Ground state of 18 particles with the logarithmic repulsion −ln r in a 2D harmonic trap

18 identical classical particles move in 2 dimensions, each with the energy U = ρ²/2 at distance ρ from the centre. Each of the 153 pairs adds v = −ln r, with r the straight-line distance. Enclose the lowest energy E₀ over all configurations.

Bounds, including the cost of any other n, are rounded outwards (lower ones down, upper ones up). Gaps come from the printed bounds, and shares of the gap are rounded so that they add up.

The tangent in r² at r = 4.25 gives v ≥ −0.94692 − 0.027682r² (rounded outwards). As Σ_pairs r² ≤ 18 Σρ², each particle is left with U − 0.498276ρ² ≥ 0, and E₀ ≥ −144.9. A regular 18-gon at ρ = 2.92 has the distances 1.014, 1.997, 2.92, 3.754, 4.474, 5.058, 5.488, 5.751, 5.84. Unrounded, they give v = −0.014007, −0.69185, −1.0716, −1.3228, −1.4982, −1.6209, −1.7025, −1.7494, −1.7647, with U = 4.2632, so E₀ ≤ −113.22.

The best of 600 numerical descents (one mirror line), with its particles grouped by ρ, and with distances and energies from the unrounded positions:
particles | ρ | azimuths φ (°) | nearest r | ΣU | Σv within
1 | 0.016 | 148 | 1.871 | 0.0001 | 0
6 | 1.87 to 1.89 | 27 87 148 208 268 328 | 1.65 to 1.74 | 10.569 | −14.820
11 | 3.41 to 3.52 | 0 33 65 99 131 165 196 230 262 295 328 | 1.65 to 1.94 | 65.931 | −81.494
Pairs between rows add −3.778 (1 with 2), −13.660 (1 with 3), −81.981 (2 with 3). The total, verified and rounded up, gives E₀ ≤ −119.232.

Let K(x, x′) = Σ_m K_m(ρ, ρ′) cos m(φ − φ′). If each K_m is a positive semidefinite form in a few functions of ρ, then Σ_ij K, with i = j included, is a sum of squares. Subtracting it and sharing the one-body terms among the pairs gives E₀ ≥ 153 min [v − 2K(x, x′) + W(x) + W(x′)] with W = [U − K(x, x)]/17. With functions adapted to the trial configuration above, a semidefinite program picks K at sampled positions, and the minimum is then bounded rigorously on small cells, and far out by the growth of U. Its dual, the relaxed optimum, is a pair distribution that no configuration need have. The table gives its (uncertified) particle count and mean ρ in zones cut midway between the rows above. Gaps are relative to 18a|v′(a)| = 18.0, with a = 1.69 the median nearest distance.
functions for m = 0, 1, … | relaxed optimum | lower bound | gap | seconds
3 2 1 1 | 1.89 at 0.14, 1.23 at 1.45, 14.88 at 3.17 | −124.53 | 29% | 3.9
4 2 2 2 1 1 1 | 1.06 at 0.62, 3.71 at 1.47, 13.23 at 3.24 | −120.71 | 8.2% | 4.6
5 4 3 3 2 2 2 1 1 1 | 0.72 at 0.57, 5.25 at 1.7, 12.03 at 3.36 | −119.430 | 1.1% | 4.9
7 6 5 5 4 4 3 3 2 2 2 1 1 1 | 0.98 at 0.03, 5.68 at 1.84, 11.34 at 3.44 | −119.264 | 0.18% | 7.7
9 8 7 7 6 6 5 5 5 4 4 3 3 2 2 2 2 1 1 1 | 1 at ≈0, 5.7 at 1.84, 11.3 at 3.44 | −119.253 | 0.12% | 11

A harmonic costs nothing on a thin ring where its own sum vanishes. On the trial's largest row, the unrounded angles give Σ_ij cos m(φ − φ′) = 0.0002, 6×10⁻⁸, 1×10⁻⁸, 2×10⁻⁵, 0.08, 0.12, 6×10⁻⁶, 2×10⁻⁸, 2×10⁻⁶, 0.01, 120.18, 0.03, 6×10⁻⁷, 6×10⁻⁷ for m = 1 to 14. Of the best kernel's gap of 0.021 (with shares from unrounded values), 26% is the trial's Σ_ij K, led by m = 0 (9%), m = 6 (7%), m = 5 (5%) and m = 11 (4%). Passing from sampled positions to whole cells loses 49%, and the rest is pairs above the minimum.

The number n of particles with ρ < 2.625 is 7 in the trial and 6.7 in the best kernel's relaxed optimum. Once n is fixed, pairs with two, one or no particles there can have separate minima. For n = 7 a new kernel gives 21 × (−0.775793) + 77 × (−0.779133) + 55 × (−0.78126) ≥ −119.255. One more kernel is made for n = 0 to 6 together and one for n = 8 to 18 together (36 s in all), and each n takes the best bound from any kernel, the earlier ones included:
n | E, at least
0 to 4 | −119.122
5 | −119.175
6 | −119.231
7 | −119.253
8 | −119.174
9 | −119.089
10 to 18 | −119.007
Every ground state thus has n = 7, and any other n costs at least 0.001 more. In all, −119.253 ≤ E₀ ≤ −119.232, a gap of 0.12% against the tangent's 143%.